Stretching zero-point energy of acryloyl bromide

Consider the 7 bonds of acryloyl bromide (SMILES C=CC(=O)Br), with the dihedral O–C–C–C near 0°, leaving out all other motion: 1 is C–C (1.482 Å, a = 1.9 Å⁻¹); 2 is C–C (1.340 Å, a = 1.85 Å⁻¹); 3 is C–O (1.186 Å, a = 2.28 Å⁻¹); 4 is C–Br (1.993 Å, a = 1.55 Å⁻¹); 5 is C–H (1.091 Å, a = 1.9 Å⁻¹); 6 is C–H (1.094 Å, a = 1.9 Å⁻¹); 7 is C–H (1.093 Å, a = 1.9 Å⁻¹). With Δrᵢ a bond's extension and aᵢ its Morse parameter, let xᵢ = aᵢΔrᵢ ∈ ℝ, pᵢ = −i∂/∂xᵢ and yᵢ = 1 − exp(−xᵢ). Wilson's kinetic matrix and B3LYP/def2-SVP force constants, rounded and without couplings under 0.4%, give symmetric matrices g and f. In cm⁻¹, H = p·gp + y·fy, with

p·gp = 10.1p₁² + 9.62p₂² + 12.8p₃² + 3.89p₄² + 65.5(p₅² + p₆² + p₇²) − 4.9p₁p₂ − 7.5p₁p₃ − 3.1p₁p₄ − 4.7p₁p₅ − 5.3p₂p₅ − 5.1(p₂p₆ + p₂p₇) − 5p₃p₄ − 4.8p₆p₇,
y·fy = 34300y₁² + 71000y₂² + 71600y₃² + 20800y₄² + 39700y₅² + 39400(y₆² + y₇²) + 6500y₁y₂ + 9000y₁y₃ + 4700y₁y₄ − 420y₁y₆ − 2000y₂y₃ − 330y₂y₄ + 820y₂y₅ + 870y₂y₆ + 620y₂y₇ + 14000y₃y₄.

Bound its lowest eigenvalue E. All claims are about this model, not about experiment.

Bounds, including any figure marked "at least", are rounded outwards (lower ones down, upper ones up); within lower bounds, ε and d·η/2 are rounded up, and the bonds' energies down. The percentages below come from the printed numbers.

Uncoupled, each bond would be a Morse oscillator with energy √(gᵢᵢfᵢᵢ) − gᵢᵢ/4, in all 586.058 + 824.045 + 954.130 + 283.478 + 1596.185 + 1590.081 + 1590.081 = 7424.058. Since |2gᵢⱼpᵢpⱼ| ≤ ε(gᵢᵢpᵢ² + gⱼⱼpⱼ²) for ε = |gᵢⱼ|/√(gᵢᵢgⱼⱼ), and likewise for f, paying for the cross terms leaves the shares (0.081, 0.441, 0.315, 0.397, 0.802, 0.861, 0.861) of the gᵢᵢ and (0.749, 0.891, 0.712, 0.725, 0.992, 0.985, 0.994) of the fᵢᵢ. So E ≥ 144.76 + 516.99 + 452.36 + 152.21 + 1425.19 + 1465.31 + 1472.05 = 5628.87, and with one quantum in bond 1 the next level is at least 5917.19.

Completing a square with any vector field F(x) gives p·gp ≥ div F − F·g⁻¹F. Take F = N(y − η) for a matrix N with diagonal d, so that div F = Σdᵢ(1 − yᵢ), and put η = f⁻¹d/2. What remains is a quadratic form, and

E ≥ tr N − d·η/2 whenever f − Nᵀg⁻¹N ⪰ 0.

For N = diag(276.1, 527.5, 644.9, 149.1, 1463.6, 1502.4, 1503.1) that matrix has the pivots 22900, 37700, 19700, 11800, 3380, 3070, 2.68, and E ≥ 6066.7 − 44.89. The choice N = √(gf) makes the matrix vanish. Its trace is half the sum of the harmonic frequencies 474.2, 1040.5, 1636.9, 1904.4, 3162.1, 3232.5, 3271.3, which before their rounding is at least 7360.89. It has d = (547.77, 811.67, 936.40, 244.36, 1610.65, 1604.99, 1605.05) and η = (0.00663, 0.00517, 0.00588, 0.00319, 0.0202, 0.0203, 0.0203), whose unrounded values give d·η/2 ≤ 56.00.

From above, take the product of exp(−bᵢ(1 − mᵢ)xᵢ + bᵢyᵢ), with b = (58.28, 85.91, 74.79, 73.12, 24.62, 24.53, 24.53) and means ⟨y⟩ = m = (0.00715, 0.00525, 0.00591, 0.00408, 0.0203, 0.0204, 0.0203). Its energy is 3684.69 (kinetic) + 3684.11 (variances) + 56.77 (m·fm). Ritz's method multiplies it by polynomials in y. Each distance below is to the best opposite bound, 7304.89 or 7305.26, relative to the anharmonic correction 56.00.

method | bound | distance | time
N diagonal | ≥ 6021.81 | 2290% | 50 ms
N on bonds that meet (25 entries) | ≥ 7272.0 | 59% | 50 ms
N full (49 entries) | ≥ 7304.89 | 0.66% | 30 ms
degree 0 (1 function) | ≤ 7425.6 | 216% | 50 ms
degree 2 (36 functions) | ≤ 7317.4 | 22% | 60 ms
degree 4 (330 functions) | ≤ 7306.7 | 3.2% | 60 ms
degree 6 (1716 functions) | ≤ 7305.42 | 0.95% | 100 ms
degree 8 (6435 functions) | ≤ 7305.26 | 0.66% | 400 ms

Temple's inequality cannot start, since 5917.19 is 1390 below the trial energy. So 7304.89 ≤ E ≤ 7305.26 for acryloyl bromide, and the uncoupled value is too high by at least 110.

Forcing some entries of N to zero, and maximizing its trace again, shows what the 5 kinds of pair with the largest |NᵢⱼNⱼᵢ| are worth; the loss is the fall in the lower bound. Couplings are relative to the geometric mean of the diagonal, and the correlation of the y's is the Ritz state's.

pairs | bonds | in g | in f | correlation | loss
(1,3) | C–C, C–O | −0.330 | 0.091 | −0.202 | 190
(1,2) | C–C, C–C | −0.249 | 0.066 | −0.166 | 110
(3,4) | C–O, C–Br | −0.354 | 0.181 | −0.235 | 130
(1,4) | C–C, C–Br | −0.247 | 0.088 | −0.189 | 110
(2,5) | C–C, C–H | −0.106 | 0.008 | −0.055 | 110

For other masses, recalculate the full N, and the Ritz value at degree 8 with b and m adapted to the new g. A deuteron on bond 5 makes g₅₅ = 35.33 and 6879.49 ≤ E ≤ 6879.87. A deuteron on bond 6 makes g₆₆ = 35.33 and 6883.29 ≤ E ≤ 6883.66. A deuteron on bond 7 makes g₇₇ = 35.33 and 6883.30 ≤ E ≤ 6883.68. In this model deuterium therefore prefers bond 5 (C–H), by at least 3.4 cm⁻¹.

Gaps and ratios use the printed bounds unless stated. Intermediate decimals and uncertified values are each rounded from full precision. The final lower bound is that of the full N, kept to eight decimals.